A contact force in a quartic potential

(a) A particle on the line has H = −d²/dx² − 2δ(x) + V with V = x⁴/2 − x²/2 + 2|x| (ħ²/2m = 1). Enclose its lowest energy E₀.
(b) As in (a), with V = 4x⁴ − x²/2 + 2|x|.

Bounds are rounded outwards (lower ones down, upper ones up). Gaps and percentages come from the rounded numbers as printed.

(a) The ground state is even, so work on x > 0. The energy is ∫(ψ′² + Vψ²) − ψ(0)². Completing the square with any W gives ∫((ψ′ + Wψ)² + Uψ²), with U = V + W′ − W², plus a boundary term. The boundary term is (W(0) − 1)ψ(0)², so W(0) = 1 gives E₀ ≥ inf U.

For W = 1, U = x⁴/2 − x²/2 + 2x − 1, and
  U + 1 = x⁴/2 − x²/2 + 2x = x(x − 1)²(x/2 + 1) + x² + x ≥ 0
so E₀ ≥ −1.

With W = 1 + ax, inf U is largest near a = 0.720. For W = 1 + 18x/25, U = x⁴/2 − x²/2 + 2x + 18/25 − (324x²/625 + 36x/25 + 1), and
  U + 7/25 = x⁴/2 − 1273x²/1250 + 14x/25 = x(x − 4/5)²(x/2 + 1071/8000) + (5329/8000)x(x − 308/365)² ≥ 0
so E₀ ≥ −7/25 = −0.28.

Upper bound. In this form of the energy a trial state needs no condition at 0. Take ψ = (1 + 7x/4)φ with φ = e^(−5x/2), so that ψ′/φ = −35x/8 − 3/4. Averaging over the normalized φ², ⟨xⁿ⁺¹⟩/⟨xⁿ⟩ = (n + 1)/5, so ⟨x⟩ = 1/5, ⟨x²⟩ = 2/25, ⟨x³⟩ = 6/125, ⟨x⁴⟩ = 24/625, ⟨x⁵⟩ = 24/625 and ⟨x⁶⟩ = 144/3125. Then
  norm = ⟨49x²/16 + 7x/2 + 1⟩ = 49/200 + 7/10 + 1 = 389/200
  kinetic = ⟨1225x²/64 + 105x/16 + 9/16⟩ = 49/32 + 21/16 + 9/16 = 109/32
  potential = ⟨49x⁶/32 + 7x⁵/4 − 33x⁴/32 + 35x³/8 + 13x²/2 + 2x⟩ = 441/6250 + 42/625 − 99/2500 + 21/100 + 13/25 + 2/5 = 3838/3125
Also ψ(0)²/∫φ² = 5, so E₀ ≤ (109/32 + 3838/3125 − 5)/(389/200) < −0.187.

Take ψ = (1 + 2x + 2x²)φ with φ = e^(−3x), so that ψ′/φ = −6x² − 2x − 1. Averaging over the normalized φ², ⟨xⁿ⁺¹⟩/⟨xⁿ⟩ = (n + 1)/6, so ⟨x⟩ = 1/6, ⟨x²⟩ = 1/18, ⟨x³⟩ = 1/36, ⟨x⁴⟩ = 1/54, ⟨x⁵⟩ = 5/324, ⟨x⁶⟩ = 5/324, ⟨x⁷⟩ = 35/1944 and ⟨x⁸⟩ = 35/1458. Then
  norm = ⟨4x⁴ + 8x³ + 8x² + 4x + 1⟩ = 2/27 + 2/9 + 4/9 + 2/3 + 1 = 65/27
  kinetic = ⟨36x⁴ + 24x³ + 16x² + 4x + 1⟩ = 2/3 + 2/3 + 8/9 + 2/3 + 1 = 35/9
  potential = ⟨2x⁸ + 4x⁷ + 2x⁶ + 6x⁵ + 25x⁴/2 + 14x³ + 15x²/2 + 2x⟩ = 35/729 + 35/486 + 5/162 + 5/54 + 25/108 + 7/18 + 5/12 + 1/3 = 2353/1458
Also ψ(0)²/∫φ² = 6, so E₀ ≤ (35/9 + 2353/1458 − 6)/(65/27) = −145/702 < −0.206.

So −0.280 ≤ E₀ ≤ −0.206, a gap of 9.4% of the height above the sum of min V and the bare contact level (0.786). Numerically (uncertified) E₀ ≈ −0.2136. On the same scale the lower bounds −1.000 and −0.280 miss it by 100% and 8.4%, and the upper bounds −0.187 and −0.206 by 3.4% and 0.97%.

(b) The boundary term is (W(0) − 1)ψ(0)², so W(0) = 1 gives E₀ ≥ inf U.

For W = 1, U = 4x⁴ − x²/2 + 2x − 1, and
  U + 1 = 4x⁴ − x²/2 + 2x = x(x − 1/2)²(4x + 4) + 5x²/2 + x ≥ 0
so E₀ ≥ −1.

With W = 1 + ax, inf U is largest near a = 0.916. For W = 1 + x, U = 4x⁴ − x²/2 + 2x + 1 − (x² + 2x + 1), and
  U + 9/64 = 4x⁴ − 3x²/2 + 9/64 = 4(x² − 3/16)² ≥ 0
so E₀ ≥ −9/64 > −0.141.

With W = 1 + ax + bx², inf U is largest near a = 0.984 and b = 0.522. For W = 1 + x + x²/2, U = 4x⁴ − x²/2 + 2x + x + 1 − (x⁴/4 + x³ + 2x² + 2x + 1), and
  U + 1/20 = 15x⁴/4 − x³ − 5x²/2 + x + 1/20 = (x − 3/5)²(15x²/4 + 7x/2 + 3/100) + (8/25)(x − 7/20)² ≥ 0
so E₀ ≥ −1/20 = −0.05.

Upper bound. Take ψ = (1 + 2x)φ with φ = e^(−3x), so that ψ′/φ = −6x − 1. Averaging over the normalized φ², ⟨xⁿ⁺¹⟩/⟨xⁿ⟩ = (n + 1)/6, so ⟨x⟩ = 1/6, ⟨x²⟩ = 1/18, ⟨x³⟩ = 1/36, ⟨x⁴⟩ = 1/54, ⟨x⁵⟩ = 5/324 and ⟨x⁶⟩ = 5/324. Then
  norm = ⟨4x² + 4x + 1⟩ = 2/9 + 2/3 + 1 = 17/9
  kinetic = ⟨36x² + 12x + 1⟩ = 2 + 2 + 1 = 5
  potential = ⟨16x⁶ + 16x⁵ + 2x⁴ + 6x³ + 15x²/2 + 2x⟩ = 20/81 + 20/81 + 1/27 + 1/6 + 5/12 + 1/3 = 469/324
Also ψ(0)²/∫φ² = 6, so E₀ ≤ (5 + 469/324 − 6)/(17/9) = 145/612 < 0.237.

Take ψ = (1 + 3x + 5x²)φ with φ = e^(−4x), so that ψ′/φ = −20x² − 2x − 1. Averaging over the normalized φ², ⟨xⁿ⁺¹⟩/⟨xⁿ⟩ = (n + 1)/8, so ⟨x⟩ = 1/8, ⟨x²⟩ = 1/32, ⟨x³⟩ = 3/256, ⟨x⁴⟩ = 3/512, ⟨x⁵⟩ = 15/4096, ⟨x⁶⟩ = 45/16384, ⟨x⁷⟩ = 315/131072 and ⟨x⁸⟩ = 315/131072. Then
  norm = ⟨25x⁴ + 30x³ + 19x² + 6x + 1⟩ = 75/512 + 45/128 + 19/32 + 3/4 + 1 = 1455/512
  kinetic = ⟨400x⁴ + 80x³ + 44x² + 4x + 1⟩ = 75/32 + 15/16 + 11/8 + 1/2 + 1 = 197/32
  potential = ⟨100x⁸ + 120x⁷ + 127x⁶/2 + 59x⁵ + 109x⁴/2 + 35x³ + 23x²/2 + 2x⟩ = 7875/32768 + 4725/16384 + 5715/32768 + 885/4096 + 327/1024 + 105/256 + 23/64 + 1/4 = 9249/4096
Also ψ(0)²/∫φ² = 8, so E₀ ≤ (197/32 + 9249/4096 − 8)/(1455/512) = 1697/11640 < 0.146.

So −0.050 ≤ E₀ ≤ 0.146, a gap of 18% of the height above the sum of min V and the bare contact level (1.11). Numerically (uncertified) E₀ ≈ 0.1127. On the same scale the lower bounds −1.000, −0.141 and −0.050 miss it by 100%, 23% and 15%, and the upper bounds 0.237 and 0.146 by 11% and 3.0%.